Temple and Lehmann bounds for the Morse potential in the d wave

In the continuum in three dimensions, H = −∇² + V(r) (ħ = 1, mass ½), with V(r) = 300(5e^(−2r) − 2e^(−r)). Bound the lowest level E with ℓ = 2, using N-term polynomials in r times r³ e^(−1.75r) or in r² times r³ e^(−0.5r²) as reduced radial functions. Errors are relative to the binding energy.

Bounds are rounded outwards (lower ones down, upper ones up), and Temple's parameter ρ is rounded down. Errors and the gap come from the printed numbers.

Temple's bound, E ≥ ⟨H⟩ − σ²/(ρ − ⟨H⟩) with σ² = ⟨H²⟩ − ⟨H⟩², follows from (H − E)(H − ρ) ≥ 0. It needs a ρ above ⟨H⟩ and no higher than the rest of this sector's spectrum. A validated node count allows ρ = −37.1. For reference, node counting gives −50.329 < E < −50.328. The tables give the N-term Ritz upper bound, that state's variance and Temple bound, and Lehmann's lower bound. Brackets give errors from the middle of the node count's interval.

For u = r³ e^(−1.75r), Hu/u = 10.5/r − 3.0625 − 600e^(−r) + 1500e^(−2r). ⟨1/r⟩ = 7/12 ≈ 0.5833333, ⟨e^(−r)⟩ = 823543/4782969 ≈ 0.1721824 and ⟨e^(−2r)⟩ = 823543/19487171 ≈ 0.04226078, so ⟨H⟩ ≈ −36.8558. The square is 110.25/r² − 64.3125/r + 9.37890625 − 12600e^(−r)/r + 3675e^(−r) + 31500e^(−2r)/r + 350812.5e^(−2r) − 1800000e^(−3r) + 2250000e^(−4r), so ⟨H²⟩ ≈ 45.02 − 37.52 + 9.38 − 1627.12 + 632.77 + 1220.28 + 14825.61 − 23624.10 + 10845.01 ≈ 2289.3 and σ² ≈ 931.0. As ⟨H⟩ isn't below ρ, there is no lower bound yet.
With u normalized and ru added, the matrices of 1, H and H² are S ≈ [[1, 2], [2, 4.57143]], H ≈ [[−36.8558, −75.6489], [−75.6489, −160.343]] and G ≈ [[2289.33, 3686.65], [3686.65, 6939.2]]. From the unrounded entries, Ritz's equation is λ² + 45.9041λ + 326.914 ≈ 0.
N | Ritz | its σ² | its Temple bound | Lehmann
1 | −36.8 (27%) | 931 | none | none
2 | −37.0 (26%) | 700 | none | none
3 | −43.6 (13%) | 190 | −72.9 (45%) | −70.9 (41%)
4 | −46.48 (7.6%) | 300 | −78.5 (56%) | −66.5 (32%)
6 | −47.3 (6.0%) | 157 | −62.7 (25%) | −54.8 (8.9%)
8 | −49.1 (2.4%) | 121.4 | −59.3 (18%) | −53.4 (6.1%)
At N = 8 (0.1 s), the Ritz state's innermost 1% of probability carries 77% of σ², and its outermost 1% carries 7%.

For u = r³ e^(−0.5r²), Hu/u = 7 − r² − 600e^(−r) + 1500e^(−2r). ⟨r²⟩ = 7/2 = 3.5, ⟨e^(−r)⟩ ≈ 0.1843705 and ⟨e^(−2r)⟩ ≈ 0.04182085, so ⟨H⟩ ≈ −44.3910. The square is 49 − 14r² + r⁴ − 8400e^(−r) + 1200r²e^(−r) + 381000e^(−2r) − 3000r²e^(−2r) − 1800000e^(−3r) + 2250000e^(−4r), so ⟨H²⟩ ≈ 49.00 − 49.00 + 15.75 − 1548.71 + 599.37 + 15933.75 − 264.67 − 20370.26 + 7998.34 ≈ 2363.6 and σ² ≈ 393.0. Temple subtracts 393.0/7.291 ≈ 53.90.
Adding r²u gives S ≈ [[1, 3.5], [3.5, 15.75]], H ≈ [[−44.391, −158.603], [−158.603, −656.992]] and G ≈ [[2363.58, 7599.31], [7599.31, 29202.6]]. From the unrounded entries, Ritz's equation is λ² + 70.2649λ + 1145.58 ≈ 0. Lehmann's bound, the best Temple bound in the span, is the root below ρ of det(G − ρH − λ(H − ρS)), here λ² + 38.2251λ − 1746.32 ≈ 0.
N | Ritz | its σ² | its Temple bound | Lehmann
1 | −44.39 (12%) | 393 | −98.3 (95%) | −98.3 (95%)
2 | −44.55 (11%) | 305 | −85.5 (70%) | −65.1 (29%)
3 | −47.5 (5.6%) | 82.6 | −55.5 (10%) | −52.7 (4.7%)
4 | −49.3 (2.0%) | 39.5 | −52.6 (4.5%) | −51.7 (2.7%)
6 | −49.82 (1.0%) | 54.0 | −54.1 (7.5%) | −51.33 (2.0%)
8 | −50.02 (0.61%) | 22.9 | −51.8 (2.9%) | −50.55 (0.44%)
At N = 8 (2.7 s), the Ritz state's innermost 1% of probability carries 59% of σ², and its outermost 1% carries 19%.

With ρ = −37.1, the tables give at best −50.55 ≤ E ≤ −50.02, a gap of 1.1%.